Slowest relaxation of a stirred mixture of 3 species

N particles react by
A + B ⇌ B + C, k = 1 forward, 3 back
A + C ⇌ 2C, k = 1 forward, 3 back
2B ⇌ B + C, k = 1 forward, 1 back
at rates k·nn′/N, or k·n(n − 1)/N for like reactants. Bound the master equation's least nonzero decay rate Δ, over all compositions, as N → ∞.

All bounds are rounded outwards (lower ones down, upper ones up). The percentage width comes from the printed bounds.

Write dp/dt = −Hp/N. Detailed balance holds at A:B:C = 3:1:1, so H is similar to a sum of positive terms hᵢⱼ, one for each pair of particles. Two particles: H = [[1,0,−3], [0,2,−1], [−1,−2,4]] on AB,BB,BC; H = [[1,−6], [−1,6]] on AC,CC; and H = 0 on any other pair. So a pair term has norm 7.

Upper bounds. The fractions obey a′ = −ab − ac + 3bc + 3c², b′ = −b² + bc, c′ = ab + ac + b² − 4bc − 3c². Near an equilibrium, linear observables are eigenfunctions up to an error of order 1/√N, so each nonzero eigenvalue x of the linearized dynamics is at least Δ. Among the species present, its matrix is minus the Jacobian. For absent species it is instead minus the rate matrix of one such particle in that background, which counts as lost when a reaction leaves two of them. For example, by composition A:B:C,
1:0:0 has [[0,0,0], [0,1,0], [0,0,1]], x(x − 1)² = 0, so Δ ≤ 1.
3:0:1 has [[1,0,−3], [0,1,0], [−1,0,3]]/4, x(4x − 1)(x − 1) = 0, so Δ ≤ 1/4.
3:1:1 has [[2,0,−6], [0,1,−1], [−2,−1,7]]/5, x(5x² − 10x + 2) = 0, so Δ ≤ (5 − √15)/5 ≤ 0.2255.

Lower bounds. H² sums products of pair terms that coincide (≥ 0), share one particle (T) or are disjoint (R ≥ 0). If T + tR ≥ κH for n particles and some fixed t, averaging over the n-subsets of N particles gives T + tR(n − 3)/(N − 3) ≥ κH(N − 2)/(n − 2). For large N the left side is at most H², so Δ ≥ κ/(n − 2). For n = 3, κ is the least generalized eigenvalue away from the zero mode. On the classes of connected states on which H acts:
AAB,ABB,ABC,BBB,BBC,BCC: H = [[2,0,−3,0,0,0], [0,4,−1,0,−6,0], [−2,−2,6,0,0,−12], [0,0,0,6,−2,0], [0,−2,0,−6,10,−2], [0,0,−2,0,−2,14]], T = [[2,0,−9,0,0,36], [0,16,−4,18,−54,24], [−6,−8,36,0,30,−168], [0,2,0,30,−20,4], [0,−18,5,−60,80,−36], [4,8,−28,12,−36,140]], 11κ⁵ − 246κ⁴ + 1688κ³ − 3626κ² + 999κ + 130 = 0, κ = −0.09552
AAC,ACC,CCC: H = [[2,−6,0], [−2,8,−18], [0,−2,18]], T = [[2,−18,108], [−6,56,−342], [4,−38,234]], κ² − 14κ + 1 = 0, κ = 7 − 4√3
That proves nothing.
For n = 4, t = 1, κ is the least generalized eigenvalue away from the zero mode. On the classes of connected states on which H acts:
the 10 states connected to AAAB: κ = −0.1646
AAAC,AACC,ACCC,CCCC: H = [[3,−6,0,0], [−3,10,−18,0], [0,−4,21,−36], [0,0,−3,36]], T + R = [[6,−36,108,0], [−18,120,−432,648], [12,−96,474,−1800], [0,12,−150,1152]], (κ − 14)(κ² − 35κ + 6) = 0, κ = (35 − √1201)/2
That proves nothing.

Lower bounds on Δ as n grows. Knabe's version uses only the n-particle gap ε and the pair term's norm, and the other columns are κ/(n − 2):
n | largest matrix | gap ε of H ≥ | Knabe (ε − 7)/(n − 2) | t = 0 | t = 1 | t = 100 | seconds
3 | 6 | 1.778 | none | fails (≈ −0.096) | fails (≈ −0.096) | fails (≈ −0.096) | 0.02
4 | 10 | 1.853 | none | fails (≈ −0.088) | fails (≈ −0.082) | fails (≈ −0.060) | 0.01
5 | 15 | 1.924 | none | fails (≈ −0.082) | fails (≈ −0.071) | fails (≈ −0.032) | 0.01
7 | 28 | 2.056 | none | fails (≈ −0.071) | fails (≈ −0.051) | 0.0111 | 0.02
10 | 55 | 2.255 | none | fails (≈ −0.058) | fails (≈ −0.027) | 0.0610 | 0.03
15 | 120 | 2.637 | none | fails (≈ −0.042) | 0.00213 | 0.122 | 0.1
25 | 325 | 3.722 | none | fails (≈ −0.024) | 0.0440 | 0.191 | 0.9

So 0.191 ≤ Δ ≤ 0.2255, a width of 15% of the upper bound. A worst state (uncertified) at n = 25, t = 100 has mean composition 64:15:21%, against 60:20:20% for the best equilibrium above.